An entropy bound for a polygonal well

A particle in the plane has H = −∇² + N² (ħ²/2m = 1), where N = max[2y − 3x, x − 2y, 3x, 3x + 2y]. Enclose its lowest energy E₀.

Bounds are rounded outwards (lower ones down, upper ones up). Percentage gaps come from the rounded numbers as printed.

Cut the polygon N ≤ 1 into triangles from the origin. The polygon's sides are
  2y − 3x = 1 from (0, 1/2) to (−1, −1): area 1/4, |∇N|² = 13
  x − 2y = 1 from (−1, −1) to (1/3, −1/3): area 1/3, |∇N|² = 5
  3x = 1 from (1/3, −1/3) to (1/3, 0): area 1/18, |∇N|² = 9
  3x + 2y = 1 from (1/3, 0) to (0, 1/2): area 1/12, |∇N|² = 13
So its area is A = 1/4 + 1/3 + 1/18 + 1/12 = 13/18, and |∇N|² has the mean μ = (13/4 + 5/3 + 1/2 + 13/12)/(13/18) = 9.

The logarithmic Sobolev inequality and Gibbs's principle give βE₀ ≥ 2 + ln(πβ/Z) for every β > 0, where Z = ∫exp(−βN²) = A/β. The best β makes the right side 2. The logarithmic Sobolev bound is E₀ ≥ 2√(π/A) = 2√(18π/13) = 6√26·√π/13 > 4.17.

The state exp(−aN²/2) has the energy μa + 1/a. The best width of the trial state gives E₀ ≤ 2√μ = 2√9 = 6.

So 4.17 ≤ E₀ ≤ 6.00, a gap of 31% of the upper bound. A grid gives about 4.70 (uncertified).